Order of two Bloch levels at S in an orthorhombic lattice with space group Pmma

A particle in the infinite continuum has H = −∇² + V, with

V = −0.3 C₁ − 0.2 C₂ − 0.2 C₃
C₁ = cos y cos z
C₂ = sin x sin z
C₃ = sin x cos y sin z

The coordinates are the phases bᵢ·r of the cell's reciprocal basis, so ∇² = ∂x² + 0.75∂y² + 1.25∂z², with energies in units of ħ²b₁²/2m. Reciprocal vectors G = (h, j, l) have integer entries, and |G|² = h² + 0.75j² + 1.25l².

At Bloch vector k = (1/2, 1/2, 0), sector A is even under (x, y, z) → (x, −y, z), and odd under (−x + π, y, z). Sector B is even under (−x, −y, −z), and odd under (x, −y, z). Bound their lowest levels, E_A and E_B, and Δ = E_B − E_A.

Bounds are rounded outwards (lower ones down, upper ones up), and each term in a sum's upper bound is rounded up. Percentages, and bounds on Δ for this V, come from the printed numbers.

Term by term V ≥ −(0.3×1 + 0.2×1 + 0.2×1) = −0.7, and subdividing the cell proves V ≥ v = −0.501.

Sector A has symmetrized waves of kinetic energy 0.4375, 1.6875, 1.6875, …, of which nine are needed.

function | kinetic energy t | mean square
f₁ = cos(x/2) cos(y/2) − sin(x/2) cos(y/2) | 0.4375 | 1/2
f₂ = cos(x/2 + z) cos(y/2) − sin(x/2 − z) cos(y/2) | 1.6875 | 1/2
f₃ = sin(x/2 + z) cos(y/2) − cos(x/2 − z) cos(y/2) | 1.6875 | 1/2
f₄ = cos(x/2 + z) cos(3y/2) − sin(x/2 − z) cos(3y/2) | 3.1875 | 1/2
f₅ = sin(x/2 + z) cos(3y/2) − cos(x/2 − z) cos(3y/2) | 3.1875 | 1/2
f₆ = cos(3x/2 + z) cos(y/2) + sin(3x/2 − z) cos(y/2) | 3.6875 | 1/2
f₇ = sin(3x/2 + z) cos(y/2) + cos(3x/2 − z) cos(y/2) | 3.6875 | 1/2
f₈ = cos(3x/2 + z) cos(3y/2) + sin(3x/2 − z) cos(3y/2) | 5.1875 | 1/2
f₉ = sin(3x/2 + z) cos(3y/2) + cos(3x/2 − z) cos(3y/2) | 5.1875 | 1/2

C₁f₁ = (1/4) f₂ − (1/4) f₃ + (1/4) f₄ − (1/4) f₅
C₂f₁ = −(1/4) f₂ − (1/4) f₃ − (1/4) f₆ + (1/4) f₇
C₃f₁ = −(1/8) f₂ − (1/8) f₃ − (1/8) f₄ − (1/8) f₅ − (1/8) f₆ + (1/8) f₇ − (1/8) f₈ + (1/8) f₉
Vf₁ = 0.15 f₃ − 0.05 f₄ + 0.1 f₅ + 0.075 f₆ − 0.075 f₇ + 0.025 f₈ − 0.025 f₉

So f₁ has energy θ = 0.4375, and squared couplings (after normalization) w₃ = 0.15² = 0.0225, w₄ = 0.05² = 0.0025, w₅ = 0.1² = 0.01, w₆ = 0.075² = 0.005625, w₇ = 0.075² = 0.005625, w₈ = 0.025² = 0.000625 and w₉ = 0.025² = 0.000625. Orthogonal to f₁, H ≥ t + v ≥ 1.6875 − 0.501 = 1.1865. By the Schur complement, any E below 1.1865 with Σ w/(t + v − E) ≤ θ − E is a lower bound. At E = 0.399 the sum is 0.0225/0.7875 + 0.0125/2.2875 + 0.01125/2.7875 + 0.00125/4.2875 ≤ 0.0286 + 0.0055 + 0.0041 + 0.0003 = 0.0385, and θ − E = 0.0385, so E_A ≥ 0.399. Temple's inequality, with variance Σw = 0.0475 and the second level at least 1.1865, gives 0.4375 − 0.0475/0.749 ≥ 0.374. V averages 0 in f₃, so f₁ + u f₃ has energy (0.4375 + 0.3 u + 1.6875 u²)/(1 + u²), and u = −0.12 gives E_A ≤ 0.420.

Sector B starts at t = 0.4375, 1.6875, 1.6875, …, of which nine are needed.

function | t | mean square
g₁ = sin(x/2) sin(y/2) | 0.4375 | 1/4
g₂ = sin(x/2 + z) sin(y/2) | 1.6875 | 1/4
g₃ = sin(x/2 − z) sin(y/2) | 1.6875 | 1/4
g₄ = sin(x/2 + z) sin(3y/2) | 3.1875 | 1/4
g₅ = sin(x/2 − z) sin(3y/2) | 3.1875 | 1/4
g₆ = sin(3x/2 + z) sin(y/2) | 3.6875 | 1/4
g₇ = sin(3x/2 − z) sin(y/2) | 3.6875 | 1/4
g₈ = sin(3x/2 + z) sin(3y/2) | 5.1875 | 1/4
g₉ = sin(3x/2 − z) sin(3y/2) | 5.1875 | 1/4

C₁g₁ = −(1/4) g₂ − (1/4) g₃ + (1/4) g₄ + (1/4) g₅
C₂g₁ = (1/4) g₂ − (1/4) g₃ − (1/4) g₆ + (1/4) g₇
C₃g₁ = −(1/8) g₂ + (1/8) g₃ + (1/8) g₄ − (1/8) g₅ + (1/8) g₆ − (1/8) g₇ − (1/8) g₈ + (1/8) g₉
Vg₁ = 0.05 g₂ + 0.1 g₃ − 0.1 g₄ − 0.05 g₅ + 0.025 g₆ − 0.025 g₇ + 0.025 g₈ − 0.025 g₉

Here θ = 0.4375, and w₂ = 0.05² = 0.0025, w₃ = 0.1² = 0.01, w₄ = 0.1² = 0.01, w₅ = 0.05² = 0.0025, w₆ = 0.025² = 0.000625, w₇ = 0.025² = 0.000625, w₈ = 0.025² = 0.000625 and w₉ = 0.025² = 0.000625. E must stay below 1.6875 − 0.501 = 1.1865. At E = 0.414 the sum is 0.0125/0.7725 + 0.0125/2.2725 + 0.00125/2.7725 + 0.00125/4.2725 ≤ 0.0162 + 0.0056 + 0.0005 + 0.0003 = 0.0226, and θ − E = 0.0235, so E_B ≥ 0.414. Temple's inequality, with variance Σw = 0.0275, gives 0.4375 − 0.0275/0.749 ≥ 0.400. V averages 0 in g₃, so g₁ + u g₃ has energy (0.4375 + 0.2 u + 1.6875 u²)/(1 + u²), and u = −0.079 gives E_B ≤ 0.430.

So far −0.006 ≤ Δ ≤ 0.031, which leaves the order open. Now let P project on a sector's n functions of least kinetic energy, listed above or not. Ritz's upper bound ignores the rest. Schur's lower bound keeps the couplings to them, but lowers V to −0.501 among them. Aronszajn's lowers W = V + 0.501 ≥ 0 to WP(PWP)⁻¹PW, and also bounds the second level, which Temple's inequality needs.

sector | n | Ritz (upper) | Schur | Aronszajn | Temple | (upper − best lower)/splitting | time
A | 1 | 0.438 | 0.399 | 0.401 | 0.374 | 336% | 5 ms
A | 3 | 0.4198 | 0.4098 | 0.4100 | 0.3945 | 89% | 4 ms
A | 7 | 0.4152 | 0.4107 | 0.4108 | 0.4047 | 40% | 4 ms
A | 17 | 0.411439 | 0.411386 | 0.411387 | 0.411162 | 0.47% | 5 ms
A | 38 | 0.4113915 | 0.4113904 | 0.4113904 | 0.4113824 | 0.010% | 8 ms
A | 87 | 0.41139052 | 0.41139050 | 0.41139050 | 0.41139049 | 0.00018% | 19 ms
B | 1 | 0.438 | 0.415 | 0.415 | 0.400 | 209% | 19 ms
B | 3 | 0.4276 | 0.4212 | 0.4213 | 0.4123 | 57% | 14 ms
B | 7 | 0.42306 | 0.42229 | 0.42229 | 0.42091 | 7.0% | 13 ms
B | 17 | 0.422409 | 0.422394 | 0.422394 | 0.422334 | 0.14% | 6 ms
B | 38 | 0.42239581 | 0.42239552 | 0.42239552 | 0.42239328 | 0.0026% | 9 ms
B | 87 | 0.42239554 | 0.42239553 | 0.42239553 | 0.42239553 | 9.1×10⁻⁵% | 18 ms

Hence 0.01100501 ≤ Δ ≤ 0.01100504, and A is lower. Among all the levels at this k (uncertified), E_A is shared by bands 1 and 2 and E_B is shared by bands 3 and 4.

First-order perturbation theory gives Δ = 0, missing the splitting. Second order gives 0.4375 − 0.0225/1.25 − 0.0125/2.75 − 0.01125/3.25 − 0.00125/4.75 ≈ 0.4112298 for A, which is provably too low, by about 1.5% of |Δ|. For B it gives 0.4375 − 0.0125/1.25 − 0.0125/2.75 − 0.00125/3.25 − 0.00125/4.75 ≈ 0.4223068, which is provably too low, by about 0.81% of |Δ|.

By Hellmann–Feynman, ⟨C⟩ is a level's slope in that term's amplitude. Every term has mean 0 in f₁ and g₁. The means in the converged states are uncertified, and the last column is proved.

term | mean in state A | in state B | Δ without the term
C₁ | 0.09 | 0.09 | [0.0110, 0.0111]
C₂ | 0.08 | 0.03 | [−0.000001, 0.000001]
C₃ | 0.05 | −0.01 | [−0.000001, 0.000001]